Spectral gap of a quantum graph with twelve vertices and twelve wires

The wires are AB, AC, AD, DG, DJ, FI, FK, GH, GI, IL of length 1; CE, CF of length 3. The Hamiltonian is −d²/dx², with ψ continuous and outgoing slopes that add up to zero at each vertex, so λ₁ = 0. Bound the gap λ₂. How far does it fall when a wire is cut at its midpoint?

Bounds are rounded outwards (lower ones down, upper ones up). Percentages and ratios come from the printed bounds.

Cutting AB, CE, DJ, FK, GH or IL disconnects the graph, so rearrangement compares it only with an interval of the same length 16 (Nicaise): λ₂ ≥ π²/256 ≥ 0.0385.

From above, take ψ linear on each wire, with A = 1, B = 1, C = 3, D = −1, E = 9, F = −3, G = −3, H = −3, I = −4, J = −1, K = −3, L = −4.

wire | ℓ | ∫ψ′² | ∫ψ | ∫ψ²
AB | 1 | 0 | 1 | 1
AC | 1 | 4 | 2 | 13/3
AD | 1 | 4 | 0 | 1/3
CE | 3 | 12 | 18 | 117
CF | 3 | 12 | 0 | 9
DG | 1 | 4 | −2 | 13/3
DJ | 1 | 0 | −1 | 1
FI | 1 | 1 | −7/2 | 37/3
FK | 1 | 0 | −3 | 9
GH | 1 | 0 | −3 | 9
GI | 1 | 1 | −7/2 | 37/3
IL | 1 | 0 | −4 | 16
all | 16 | 38 | 1 | 587/3

With its mean removed, λ₂ ≤ 38/(587/3 − 1²/16) = 1824/9389 ≤ 0.1943.

On all such functions, ∫ψ′² − 0.18∫ψ² has the diagonal (2.82, 0.94, 1.247, 2.82, 0.1533, 2.033, 2.82, 0.94, 2.82, 0.94, 0.94, 0.94) and the off-diagonals −1.03 for ℓ = 1 and −0.4233 for ℓ = 3. Of its pivots 2.82, 0.564, 0.619, 1.56, −0.254, 2.28, 2.44, 0.506, 1.66, 0.431, 0.363, 0.111, one is negative, so these functions' gap exceeds 0.18. The rest of a general ψ vanishes at the vertices, adds its energy without a cross term, and costs at least π²/9. By Cauchy–Schwarz, 1/λ₂ ≤ 1/0.18 + 9/π², so λ₂ ≥ 0.1546. Dividing the wires into equal elements, the same two arguments give:

length | nodes | lower | upper | width/upper | time
1 | 16 | 0.1745 | 0.1778 | 1.9% | 2 ms
1/2 | 32 | 0.17503 | 0.17582 | 0.45% | 3 ms
1/4 | 64 | 0.17513 | 0.17534 | 0.12% | 3 ms
1/8 | 128 | 0.175163 | 0.175213 | 0.029% | 9 ms

On a wire of length ℓ, a solution of energy k² is fixed by its end values, which allows an exact count. The number of levels below k² is Σ⌊kℓ/π⌋ plus the number of negative Gaussian pivots of the vertex matrix with diagonal Σ cot kℓ and off-diagonals −1/sin kℓ.

Here every kℓ is below π, so only the pivots count.

k | pivots, A to L | count
0.41853 | 6.74, 1.35, 1.41, 3.66, −0.802, 5.28, 5.78, 1.20, 3.86, 0.888, 0.814, 0.00015 | 1
0.41854 | 6.74, 1.35, 1.41, 3.66, −0.802, 5.28, 5.78, 1.20, 3.86, 0.888, 0.814, −0.00012 | 2

The count alone gives 0.1751673 ≤ λ₂ ≤ 0.1751758, and its lower bound is 4.5 times the first one.

A cut only removes a constraint, so it cannot raise λ₂. The same count is repeated for each wire that lies on a loop.

cut | trial ψ at its vertices | new λ₂ ≥ | new λ₂ ≤ | change of midpoint
CF | 3, −3 | 0.076378 | 0.076379 | −56%
AC | 1, 3 | 0.061818 | 0.061819 | −65%
AD | 1, −1 | 0.063980 | 0.063981 | −63%
DG | −1, −3 | 0.069783 | 0.069784 | −60%
FI | −3, −4 | 0.084795 | 0.084796 | −52%
GI | −3, −4 | 0.078833 | 0.078834 | −55%

Among these, the largest fall is 65%, for AC.